Three spinless fermions in a triple well, in one dimension

Three spinless fermions (ħ = m = 1) move in the continuum on the whole line, in the potential v(x) = −6 exp(−(x + 3)²/0.5625) − 6.5 exp(−x²/0.5625) − 6.5 exp(−(x − 3)²/0.5625). They have the Gaussian repulsion w(r) = exp(−4r²). E is the lowest level, and E′ the second level.

Bounds, including those on v, orbital energies and Onsager's cost, are rounded outwards (lower ones down, upper ones up). Gaps come from the printed numbers.

Cutting the line at ±9 with Neumann conditions can only lower E, and v ≥ −0.001 outside. With one, two or three particles out there, their repulsion dropped and the rest bounded as below, the energy is at least −8.865 − 0.001 = −8.866, −4.439 − 2 × 0.001 = −4.441 or −3 × 0.001 = −0.003. So a lower bound for |x| < 9 holds on the whole line, up to −8.866.

Inside the cuts, orbitals 1 to 5 have energies of at least −4.4385944, −4.4257951, −4.0261433, −1.2616547, −1.0503754. Dropping w gives E ≥ −4.4385944 − 4.4257951 − 4.0261433 = −12.8905328.

Onsager: w is positive definite, so the three particles with countercharges 0.7, 0.7 and 0.7 at −3, 0 and 3 have energy ≥ 0, self-terms included. In place of their repulsion, v gains 0.7w(|x + 3|) + 0.7w(|x|) + 0.7w(|x − 3|), at a cost of ½(3 + 0.7² + 0.7² + 0.7²)w(0) + 0.98w(3) + 0.49w(6) ≤ 2.236. The new levels inside the cuts give E ≥ −3.966 − 3.949 − 3.559 − 2.236 = −13.710, worse than dropping w.

A preliminary trial state gives E ≤ −12.89. Bazley's inequality w ≥ P[P(w + c)⁻¹P]⁻¹P − c holds for any projection P and shift c > 0. If P keeps the orbital products with energy under the cutoff −12.89 + 3c, all others stay at or above −12.89, and a finite matrix gives the bound. Projected singly, the pairs in the orbitals (1,2,3), even or odd under exchange, would trade means for harmonic means:
pair | number | ⟨w⟩ | 1/⟨1/(w + 0.7)⟩ − 0.7
(1,2) odd | 1 | 0.27616 − 0.27611 ≈ 0.00005 | 0.00004
(1,3) odd | 1 | 0.00021 − 0.00018 ≈ 0.00003 | 0.00002
(2,3) odd | 1 | 0.00021 − 0.00018 ≈ 0.00003 | 0.00002
First order is about −12.8905328 + 0.00005 + 0.00003 + 0.00003 ≈ −12.89042. The cutoff −10.79 keeps one state and gives −12.891. The final trial state's main configurations in the first eight orbitals have these uncertified weights.
orbitals | energy | in that matrix's lowest state | in the final trial state
(1,2,3) | −4.4385944 − 4.4257951 − 4.0261433 = −12.8905328 | 1.0000 | 1.0000
all others | – | under 0.0005 | under 0.0005

Rayleigh–Ritz with walls at ±9 gives upper bounds, and gaps are relative to w's effect, 0.000103.
c | cutoff | Neumann states | lower | upper | gap | time
0.7 | −10.79 | 1 | −12.890454 | −12.890429 | 24% | 20 ms
1 | −9.89 | 3 | −12.890449 | −12.890429 | 19% | 20 ms
2 | −6.89 | 35 | −12.890441 | −12.890430 | 11% | 30 ms
Neumann cuts at ±4 give −13.121 inside and −10.074 outside, and walls there give −12.682. Neumann cuts at ±5 give −12.892 inside and −8.871 outside, and walls there give −12.889. Altogether −12.890441 ≤ E ≤ −12.890430.

The same method encloses the other states.
state | bound without w (inside the cuts) | main orbitals and weight | lower | upper | minus E
second level | −10.1260442 | (1,2,4), 98% | −10.0146 | −10.0125 | [2.875830, 2.877941]
third level | −9.9147649 | (1,2,5), 90% | −9.8282 | −9.8267 | [3.062230, 3.063741]

Other repulsions give:
w | E | E′ − E
0.1 exp(−4r²) | [−12.89053, −12.89052] | [2.77651, 2.77660]
0.25 exp(−4r²) | [−12.89051, −12.89050] | [2.79404, 2.79450]
0.5 exp(−4r²) | [−12.89049, −12.89048] | [2.82188, 2.82369]
1.5 exp(−4r²) | [−12.89040, −12.89038] | [2.91738, 2.92840]